How much frustration a ferromagnet on the pendant-spin hexagonal close-packed lattice survives, J = (J₁, −1, −0.25)

Spins 1/2 sit on the infinite hexagonal close-packed lattice with one extra site hanging from every site. Its 3D cell has four sites (A1, A2, B1, B2), and A1(1,0,0) is A1 shifted by (1,0,0) cells. Each cell's 14 bonds form three symmetry classes:
class 1, J₁ > 0: A1–A1(1,0,0), A1–A1(0,1,0), A1–A1(1,1,0), A2–A2(1,0,0), A2–A2(0,1,0), A2–A2(1,1,0) (in a layer, making sheets)
class 2, J₂ = −1: A1–A2, A1–A2(−1,0,0), A1–A2(0,1,0), A1–A2(0,0,−1), A1–A2(−1,0,−1), A1–A2(0,1,−1) (between layers, making a connected net)
class 3, J₃ = −0.25: A1–B1, A2–B2 (to the pendant sites, making dimers)
H = Σ J Sᵢ·Sⱼ counts each bond once, with ħ = 1. Bound J₁*, the largest J₁ at which the fully polarized state is a ground state.

Bounds are rounded outwards (lower ones down, upper ones up), and a tiny safety margin can shift even round values. Gaps come from the printed bounds.

Let p₁, p₂, p₃ average the singlet projector Π = 1/4 − S·S by class. A cell's energy exceeds the polarized state's by −6J₁p₁ + 6p₂ + 0.5 p₃. Three spins obey aΠ₁₂ + bΠ₂₃ ≥ Π₁₃/(1/a + 1/b) for a, b > 0, like conductances in series. The path A1–A2–A1(1,0,0) spans a class-1 bond. Sharing each ferromagnetic coupling among that path's symmetry copies gives 1/2 to each of its two class-2 bonds. So J₁* ≥ 1/(2 × 2) = 1/4.

To test magnons of long wavelength, tilt the spins by small angles proportional to u = 0, 1, 0, 1 on A1, A2, B1, B2, growing by 3, 0 and 0 per cell along the axes. A bond's Π is then proportional to (Δu)², and by class Σ(Δu)² is 4 × 3² = 36, 4 × 1² + 2 × 2² = 12 and 0. So J₁* ≤ 12/36 = 1/3 < 0.334.

A search for compact bound states of two, three or four magnons found none that beats one magnon.

Spread the coefficients of −6J₁p₁ + 6p₂ + 0.5 p₃ over a cluster to make an operator W, perhaps with added terms whose weights cancel over equivalent places. If W ≥ 0, then summing its symmetry copies shows that no state lies below the polarized one, so J₁* ≥ J₁. Here is one of 6 clusters tried with tuned weights, the best trade-off of bound and simplicity in its size range:
I, a tetrahedron with one of its 29 neighbours: A1, A2, A2(−1,0,0), A2(0,1,0), B1
The table has the best J₁ at which a search by Newton's method certified each, to 0.001, with the number of free weights in brackets.
cluster | sites | equal weights | tuned weights | added pair terms | added four-site terms | gap relative to 0.334 | seconds
I | 5 | 0.333 | none free | none free | none free | 0.30% | <0.1

At J₁ = 0.33, number the sites of I from 1 to 5 and share out these weights evenly:
Π, class 1, total −1.98: −1.98 over 2–3, 2–4, 3–4
Π, class 2, total 6: 6 over 1–2, 1–3, 1–4
Π, class 3, total 0.5: 0.5 over 1–5
Interval Cholesky factorization proves W ≥ 0.0099 outside the polarized multiplet, where it vanishes, so J₁* ≥ 0.33. The table's 0.333 comes from a separate certificate at that J₁, with equal weights.

The best lower bound is the table's entry for I with equal weights, whose certificate isn't printed. So 0.333 ≤ J₁* ≤ 0.334. The two sides are only 0.001 apart.